Bazley's bounds for two particles on a sphere, with van der Waals repulsion

Two spin-½ fermions on the surface of a sphere in ℝ³ have H = −½(∇₁² + ∇₂²) + V, with V = 20/r⁶ along the chord r, for unit radius. E is the lowest level of symmetry ³Pᵉ, whose states are functions of r times x₁y₂ − x₂y₁.

Bounds are rounded outwards (lower ones down, upper ones up). Gaps come from the printed numbers.

Write the state as f(r) times the free state with orbital momenta 1 and 1. On f, H = 2 + K + V, and means ⟨…⟩ have the weight r³(4 − r²) on [0, 2]. Here Krᵏ = ¼k(k + 6) rᵏ − k(k + 2) rᵏ⁻², so Kr² = −8 + 4r². ⟨Krᵏ⟩ = 0 gives ⟨r²⟩ = 2, ⟨r⁴⟩ = 24/5, ⟨r⁶⟩ = 64/5, ⟨r⁸⟩ = 256/7 and ⟨r¹⁰⟩ = 768/7.

K has eigenfunctions f₀ = 1 and f₁ = 1 − (1/2)r², at 0 and 4, and ⟨f₁²⟩ = ⟨1 − r² + (1/4)r⁴⟩ = 1 − 2 + 6/5 = 1/5. If P projects on the first n, Schwarz's inequality gives Bazley's V ≥ P(PV⁻¹P)⁻¹P. K plus this smaller operator is an n × n matrix with all other levels untouched, so its levels are lower bounds. V⁻¹ = r⁶/20 needs
⟨f₀|r⁶|f₀⟩ = ⟨r⁶⟩ = 64/5
⟨f₀|r⁶|f₁⟩ = ⟨r⁶ − (1/2)r⁸⟩ = 64/5 − 128/7 = −192/35
⟨f₁|r⁶|f₁⟩ = ⟨r⁶ − r⁸ + (1/4)r¹⁰⟩ = 64/5 − 256/7 + 192/7 = 128/35.
Normalized, V⁻¹ ≈ [[0.6400, −0.6133], [−0.6133, 0.9143]], which is inverted before rounding.
n = 1 gives the level 20/(64/5) ≈ 1.563 < 4, so E − 2 ≥ 1.562.
For n = 2, inverting and adding K gives [[4.375, 2.935], [2.935, 7.063]], with lowest eigenvalue 5.719 − √(1.344² + 2.935²) ≈ 2.491 < 10, so E − 2 ≥ 2.490.

Against the weight's r³, ⟨r⁻⁶⟩ diverges, so first-order theory gives no upper bound. Here are the bounds on E − 2, with gaps relative to V's shift of this level, about 2.54.
n | lower | below the final upper bound
1 | 1.562 | 39%
2 | 2.490 | 2.0%
4 | 2.517 | 0.95%
8 | 2.54069 | 0.021%
16 | 2.54121704 | 2.5×10⁻⁵%
32 | 2.5412176640 | 4.3×10⁻⁸%
Inner projections and Rayleigh–Ritz on 24 powers of r, odd ones included and the trial ones starting at r² (0.25 s), give 2.5412176630 ≤ E − 2 ≤ 2.5412176651. Altogether 4.5412176640 ≤ E ≤ 4.5412176651.